Particular solutions in a convex pentagon

The vertices are A(0, 0), B(4, 1), C(2, 2), D(1, 2) and E(0, 1), anticlockwise. Enclose the lowest eigenvalues of the continuum −∇² with hard walls.

Bounds are rounded outwards (lower ones down, upper ones up), and the relative error ε is rounded up.

In polar coordinates about a corner, with θ = 0 on the next side and continuous across the polygon, write [ν] = J_ν(2.36r) sin νθ. If ν is a multiple of 180°/angle, this vanishes on both adjacent sides. The sum u of the terms below solves −∇²u = 2.36²u exactly, and is fitted to be small on the walls. Every fit starts from an accurate finite-element estimate of the level.

corner | angle | terms | r, θ at (1.4, 1.2) | value there
A | 75.96° | −0.35[2.370] − 0.53[4.739] | 1.844, 26.6° | −0.2065
B | 40.60° | −1.25[4.433] | 2.608, 22.2° | −0.4664
C | 153.43° | 1.2[1.173] − 0.17[2.346] − 0.06[3.519] − 0.13[4.693] | 1.000, 53.1° | 0.5330
D | 135° | 1.37[4/3] − 0.36[8/3] + 0.57[4] + 0.46[16/3] | 0.8944, 71.6° | 0.7261
E | 135° | 1.04[4/3] − 0.21[8/3] + 0.51[4] + 0.39[16/3] | 1.414, 98.1° | 0.4184

side | u at its midpoint, corner by corner | proved bound on its size along the side
AB | 0.2819 + 0.0074 − 0.2839 = 0.0054 | 0.015
BC | −0.021 + 0.078 − 0.070 = −0.013 | 0.021
CD | 0.0508 − 0.1628 + 0.1205 = 0.0085 | 0.012
DE | −0.0408 + 0.0749 − 0.0299 = 0.0042 | 0.017
EA | 0.16444 − 0.26768 + 0.10326 = 0.00002 | 0.012

On the disc of radius 0.8 about (1.4, 1.2), the angular mean of u is 1.005 J₀(2.36r), whose square integrates to 1.005²π×0.8²(J₀² + J₁²), with J₀ = 0.289 and J₁ = 0.581 at the rim. So ‖u‖ ≥ 0.924. Then ε = (wall maximum)√area/‖u‖ ≤ 0.021√4.5/0.924 ≤ 0.049, and Moler–Payne puts a level between 2.36²/(1 ± ε), in [5.30, 5.86]. It is λ₁, since finite elements prove λ₂ ≥ 9.82. Longer sums, with the wavenumber refitted, give:

terms | relative error ε | lower | upper | time
16 | 0.026 | 5.45 | 5.76 | 0.2 s
24 | 0.0037 | 5.586 | 5.628 | 0.3 s
32 | 0.00035 | 5.6049 | 5.6089 | 0.3 s
40 | 1.8×10⁻⁵ | 5.60678 | 5.60699 | 0.2 s
48 | 3.1×10⁻⁶ | 5.606870 | 5.606906 | 0.3 s

With one corner left out and all 32 terms placed at the others, ε is 0.028 without C (ν = 1.173), 0.028 without D (ν = 4/3), 0.014 without E (ν = 4/3), 0.0020 without A (ν = 2.370) and 0.00081 without B (ν = 4.433).

Higher levels are enclosed in the same way, and numbered by finite-element bounds on their neighbours.

level | the one before ≤ | the next ≥ | ε, 48 terms | enclosure
2 | 5.61 | 14.5 | 4.7×10⁻⁶ | 9.907650 to 9.907744
3 | 9.91 | 18.3 | 9.8×10⁻⁶ | 14.71338 to 14.71368
4 | 14.8 | 20.2 | 5.0×10⁻⁶ | 18.69196 to 18.69216